How much charge puts NaLi¹³⁺'s 1sσ level at −800/9?

An electron in ℝ³ has H = −½Δ − λ(11/r_A + 3/r_B) in atomic units, with A and B fixed 0.3 apart. 1sσ is the lowest level with axial angular momentum 0. We enclose the coupling λ at which its energy is −800/9.

Bounds are rounded outwards (lower ones down, upper ones up), and the denominator ⟨P·WP⟩ is rounded down. Gaps come from the printed bounds.

Put ξ = (r_A+r_B)/0.3, η = (r_B−r_A)/0.3 and ψ = e^(−2ξ)P(ξ,η). Times 2r_Ar_B, the equation becomes LP = λWP, with W = 4.2ξ + 2.4η ≥ 1.8 and
LP = −(ξ²−1)(P_ξξ − 4P_ξ) − 2ξ(P_ξ − 2P) − (1−η²)(P_ηη − 4P) + 2ηP_η.
L is symmetric for the weight e^(−4ξ), under which ξ and η are independent, with ⟨ξ⟩ = 5/4, ⟨ξ²⟩ = 13/8, ⟨η²⟩ = 1/3, ⟨η⁴⟩ = 1/5, ⟨η⁶⟩ = 1/7, ⟨η⁸⟩ = 1/9, ⟨η¹⁰⟩ = 1/11 and ⟨η¹²⟩ = 1/13.

λ is the lowest eigenvalue of this problem, and Temple's bound needs a floor ρ under the second. The values of 1/λ are the eigenvalues of the attraction relative to −½Δ + 800/9. For one charge Z they are (3/40)Z times 1 (once), 1/2, 1/3, …, from hydrogen's levels at m = 0. By Weyl's inequality, the sum's second is at most A's second plus B's first. So 1/λ₂ ≤ (33/40)(1/2) + (9/40)(1), and ρ = 80/51 will do. Adding the two top ones already gives λ ≥ 20/21.

L acts as
L(1) = 4 + 4ξ − 4η²,
L(η) = 6η + 4ξη − 4η³,
L(η²) = −2 + 10η² + 4ξη² − 4η⁴,
L(η³) = −6η + 16η³ + 4ξη³ − 4η⁵,
L(η⁴) = −12η² + 24η⁴ + 4ξη⁴ − 4η⁶,
so P = 4 + 7η + 7η² + 5η³ + 2η⁴ has LP = 2 + 16ξ + 12η + 28ξη + 30η² + 28ξη² + 52η³ + 20ξη³ + 20η⁴ + 8ξη⁴ − 20η⁵ − 8η⁶ and WP = 16.8ξ + 9.6η + 29.4ξη + 16.8η² + 29.4ξη² + 16.8η³ + 21ξη³ + 12η⁴ + 8.4ξη⁴ + 4.8η⁵.
Then ⟨P·LP⟩/⟨P·WP⟩ ≈ 681.145/601.556, the mean, is between 1.1323 and 1.1324, so λ ≤ 1.1324. The residual f = LP − 1.13WP is
2 − 2.984ξ + 1.152η − 5.222ξη + 11.016η² − 5.222ξη² + 33.016η³ − 3.73ξη³ + 6.44η⁴ − 1.492ξη⁴ − 25.424η⁵ − 8η⁶.
Averaged over η, f² is about 79.628 − 121.74ξ + 47.869ξ², and its exact coefficients give ⟨f²⟩ ≤ 5.24. The variance is at most ⟨f²/W⟩/⟨P·WP⟩, and W ≥ 1.8 puts that under 5.24/(1.8×601.556) ≤ 0.00484. Temple's bound, mean − variance/(ρ − mean), is λ ≥ 1.1323 − 0.00484/(80/51 − 1.1324) ≥ 1.121.

Goerisch's device recovers what W ≥ 1.8 wastes: for any polynomial w, ⟨f²/W⟩ ≤ 2⟨fw⟩ − ⟨Ww²⟩ + ⟨(f−Ww)²⟩/1.8. From 2.92 at w = 0, the best w of degrees (0,1) in ξ and η gives 2.63 (λ ≥ 1.1222), (1,2) gives 1.31 (λ ≥ 1.1273), (1,4) gives 1.05 (λ ≥ 1.1282), (2,6) gives 0.757 (λ ≥ 1.1294) and (4,8) gives 0.751 (λ ≥ 1.1294).

At w = 0, dropping any term but the 4 from 4 + 7η + 7η² + 5η³ + 2η⁴ leaves [0.18, 1.26] without 7η, [0.39, 1.21] without 7η², [0.85, 1.16] without 5η³ and [1.082, 1.136] without 2η⁴.

Lehmann's method maximizes Temple's bound over all P of given degrees in ξ and η, still with ρ = 80/51. The small w has the same degrees as P, and the large w, which the gap refers to, one more in ξ and two more in η. Each row raises whichever degree turns out to help more.
degrees | λ ≥ (small w) | λ ≥ (large w) | λ ≤ | gap/λ | time
(0,0) | none | none | 1.461 | – | 2 ms
(0,1) | 0.497 | 0.925 | 1.217 | 26% | 3 ms
(0,2) | 1.027 | 1.088 | 1.144 | 4.9% | 4 ms
(0,3) | 1.1094 | 1.1231 | 1.1330 | 0.88% | 6 ms
(0,4) | 1.1241 | 1.1296 | 1.1320 | 0.21% | 8 ms
(1,4) | 1.12989 | 1.13072 | 1.13144 | 0.064% | 30 ms
(1,5) | 1.131148 | 1.131305 | 1.131384 | 0.0070% | 50 ms
(2,5) | 1.131297 | 1.131341 | 1.131378 | 0.0033% | 80 ms
(2,6) | 1.1313643 | 1.1313720 | 1.1313757 | 0.00033% | 0.1 s

By scaling, charges 11 and 3 at the distance 0.3λ have the energy (−800/9)/λ². By the virial theorem, distance times energy falls as they part, so NaLi¹³⁺ at 0.3 has 1sσ above (−800/9)/1.131372 ≥ −78.57.